Be³⁺ in a spherical cavity with a Robin wall: Temple and Lehmann bounds

In atomic units, H = −½∇² − 4/r acts in the 3D continuum region r < 2, with ∂ψ/∂r = ½ψ at r = 2. Enclose E, the second level with ℓ = 1. Levels are counted within that sector.

Bounds, including intermediate ones, are rounded outwards (lower ones down, upper ones up). Gaps and percentages come from the printed numbers.

If E < ρ ≤ E₃, the third level, then (H − E)(H − ρ) ≥ 0. That gives Temple's E ≥ ⟨H⟩ − variance/(ρ − ⟨H⟩) whenever ⟨H⟩ < ρ. A polynomial with two nodes whose local energy Hψ/ψ is proved to exceed 5.04 shows that E₃ does too. Rounding down, take ρ = 5.

Put r = 2x and write the radial function as r f(x). On 0 < x < 1,
  Hf = [−x f″ − 4f′ − 16f]/(8x).
The measure is x⁴ dx, and f needs f′(1) = 0. The first three basis functions are
  f₁ = 1,  Hf₁ = −2/x
  f₂ = 2x − x²,  Hf₂ = −1/x − 11/4 + 2x
  f₃ = 3x² − 2x³,  Hf₃ = −15/4 − (3/2)x + 4x²
i, j | ⟨fᵢ, fⱼ⟩ | ⟨fᵢ, Hfⱼ⟩ | ⟨Hfᵢ, Hfⱼ⟩
1, 1 | 1/5 | −1/2 | 4/3
1, 2 | 4/21 | −7/15 | 149/120
2, 2 | 23/126 | −61/140 | 649/560
1, 3 | 5/28 | −3/7 | 137/120
2, 3 | 31/180 | −403/1008 | 257/240
3, 3 | 9/55 | −307/840 | 1009/1008

The 2×2 secular equation 20ε² + 56ε + 7 = 0 has roots −2.6688 and −0.13114 (rounded up), so E ≤ −0.13114. Lehmann's vector, which maximizes the Temple bound, is near
  f = 13f₁ − 14f₂ = 13 − 28x + 14x²,
  Hf = −12/x + 77/2 − 28x,
with ⟨H⟩ = −3/22 ≈ −0.1364 and variance 2.095. Subtracting 2.095/5.136 ≈ 0.4079 gives E ≥ −0.545.
The 3×3 secular equation 464ε³ − 1112ε² − 7586ε − 3289 = 0 has roots −2.6945, −0.47279 and 5.5640 (rounded up), so E ≤ −0.47279. Lehmann's vector is near
  f = 18f₁ − 24f₂ + 5f₃ = 18 − 48x + 39x² − 10x³,
  Hf = −12/x + 189/4 − (111/2)x + 20x²,
with ⟨H⟩ = −913/2512 ≈ −0.3635 and variance 0.8524. Subtracting 0.8524/5.364 ≈ 0.1589 gives E ≥ −0.523.

More polynomials close the gap, which is given relative to Δ = E₃ − E ≈ 5.54:
functions | Ritz upper | Temple with Ritz's vector | Lehmann lower | gap/Δ | seconds
2 | −0.13 | −0.55 | −0.55 | 0.076 | 0.002
3 | −0.472 | −0.550 | −0.518 | 0.0083 | 0.003
4 | −0.4990 | −0.5045 | −0.5015 | 4.5e-4 | 0.003
5 | −0.499982 | −0.500153 | −0.500059 | 1.4e-5 | 0.005
7 | −0.499999998 | −0.500000034 | −0.500000025 | 4.9e-9 | 0.007

At ρ = 5, raising the lower bound from −0.518 to −0.500000025 closes 39% of the 3-function gap.

Local-energy bounds on the lowest level at four values of ℓ:
ℓ | lower | upper
0 | −8.0008 | −8.0007
1 | −2.6996 | −2.6995
2 | −1.6713 | −1.6712
3 | −0.5001 | −0.4999
So E lies above the lowest levels of ℓ = 0, 1 and 2.